The Hartree–Fock weight in KBe, from energy moments

KBe has a bond of 3.44 Å, with z pointing from K to Be. Ĥ is the Coulomb Hamiltonian of 3 electrons in all 23 def2-SVP orbitals outside a frozen core of 20 electrons, where Hartree–Fock (ROHF) fills 7σ² 8σ¹. Its rounded integrals define a finite-basis problem, not the continuum one. Energies are in mEh, with totals counted from E(ROHF) = −613.626 Eh. The lowest spin-averaged Fock levels are 7σ −316 (85% on Be), 8σ −56 (83% on K), 9σ 29, 3π 39 (64% on Be), 10σ 70 and 4π 88 (67% on K). Percentages are uncertified weights of orbitals on atoms and, below, of vectors in excitations i → a of the ROHF determinant (only the largest are listed).

ψ is the lowest of 1134 ²A₁ states (in C₂v), with energy E₀. Bound w = |⟨Φ|ψ⟩|², for the ROHF determinant Φ, from its Lanczos coefficients a_k (diagonal) and b_k, which encode its energy moments, and a sharp floor under the second level. Bounds are rounded outwards. Widths are taken from the printed bounds; other table entries, intermediate steps and diagnostics use unrounded values.

As exceptions, (V/D)², the share of the variance and the share of the slack come from the printed numbers.

The second ²A₁ level (67% 8σ → 9σ), rounded down, is β = −6. A verified Cholesky factorization of Ĥ − β plus a rank-one term proves that only ψ lies below it (this step needs the whole matrix, and is not timed below). So w is Φ's whole weight below −6. These are the heaviest excitations in ψ, each with the norm V and mean energy D of its part of ĤΦ, and the first-order weight (V/D)² (all uncertified):
excitation | coupling V | energy D | (V/D)² | weight in ψ
7σ² → 3π² | 58 | 385 | 0.023 | 0.027
7σ² → 3π 4π | 46 | 550 | 0.0070 | 0.014
7σ² → 3π 6π | 48 | 605 | 0.0063 | 0.011
7σ² → 9σ 10σ | 27 | 600 | 0.0020 | 0.0049
7σ² → 9σ² | 26 | 503 | 0.0027 | 0.0047

Their V² make up 43% of the variance, b₁² = 145.78². As the mean a₁ = 0 lies above β = −6, two moments allow w = 0. Next, a₂ = 504.56, so the Ritz values are 252.28 ∓ √(252.28² + 145.78²) = −39.09 and 543.65. As E₀ is below the first, averaging (Ĥ − 543.65)² in Φ gives w ≤ (145.78² + 543.65²)/582.74² ≈ 0.933 (Gauss). For the other side, the pivots of the Lanczos matrix minus β start from d₁ = 6, with d₂ = 504.56 + 6 − 145.78²/6 = −3031.4. Closing the chain with a* = β + b₂²/d₂ = −6 + 262.36²/(−3031.4) = −28.7 makes β an eigenvalue, with the levels −158.7, −6 and 640.6 (Gauss–Radau) and the lowest eigenvector (1, −1.0888, 2.1971). No spectrum with these moments has less weight below β (Chebyshev–Markov–Stieltjes), so w ≥ 1/(1 + 1.0888² + 2.1971²) ≈ 0.142.

Repeating this for 10 steps (13 ms to find a_k and b_k), the lowest levels also enclose E₀ (Lehmann, Ritz). The last column uses the uncertified w = 0.8866:
k | a_k | b_k | d_k | a* | E₀ ≥ | E₀ ≤ | w ≥ | w ≤ | width/(1 − w)
1 | 0 | 146 | 6 | 3536 | none | 0 | 0 | 1 | 8.8
2 | 505 | 262 | −3031 | −29 | −158.8 | −39.0 | 0.142 | 0.933 | 7.0
3 | 736 | 303 | 765 | 114 | −64.6 | −45.9 | 0.545 | 0.901 | 3.1
4 | 1338 | 680 | 1224 | 372 | −51.6 | −46.6 | 0.768 | 0.896 | 1.1
5 | 1411 | 661 | 1040 | 415 | −48.6 | −46.9 | 0.845 | 0.894 | 0.43
6 | 1307 | 677 | 892 | 509 | −47.72 | −47.04 | 0.869 | 0.892 | 0.20
7 | 1134 | 576 | 625 | 525 | −47.47 | −47.11 | 0.877 | 0.891 | 0.12
8 | 1316 | 714 | 791 | 638 | −47.36 | −47.15 | 0.8819 | 0.8900 | 0.071
9 | 1471 | 826 | 833 | 812 | −47.30 | −47.17 | 0.8839 | 0.8895 | 0.049
10 | 1588 | 936 | 776 | 1124 | −47.279 | −47.195 | 0.8848 | 0.8889 | 0.036

At k = 3, 96% of the slack is in the lower bound, whose spectrum puts 0.37 at −6. The true second level has 0.0038, and the heaviest excited levels have 0.0091 at 338 (11% 7σ² → 3π 4π), 0.017 at 343 (17% 7σ² 8σ → 9σ 3π²) and 0.0087 at 347 (9.0% 7σ 8σ → 9σ 12σ), uncertified. Lowering β to −27 or −39 would leave w ≥ 0.226 or 0.027. Knowing E₀ = −47.24 would give Gordon's w ≤ 1/(1 + (47.24/145.78)²) ≈ 0.905, and then [0.728, 0.893] at k = 2, [0.864, 0.891] at k = 3 and [0.878, 0.890] at k = 4.

Varying K–Be, with new orbitals each time:
K–Be | b₁ | a₂ | b₂ | β | w ≥ (Cantelli) | w at k = 2 | w later | heaviest excitation
3.00 Å | 148 | 511 | 273 | −10 | none | [0.106, 0.933] | [0.8807, 0.8856] at k = 10 | 2.8% 7σ² → 3π²
3.44 Å | 146 | 505 | 262 | −6 | none | [0.142, 0.933] | [0.8848, 0.8889] at k = 10 | 2.7% 7σ² → 3π²
4.00 Å | 143 | 494 | 250 | 1 | 4×10⁻⁵ | [0.213, 0.933] | [0.8904, 0.8939] at k = 8 | 2.7% 7σ² → 3π²
4.60 Å | 142 | 487 | 243 | 8 | 0.003 | [0.284, 0.933] | [0.8920, 0.8962] at k = 6 | 2.8% 7σ² → 3π²
5.50 Å | 140 | 483 | 238 | 14 | 0.009 | [0.343, 0.933] | [0.8929, 0.8970] at k = 5 | 3.4% 7σ² → 3π²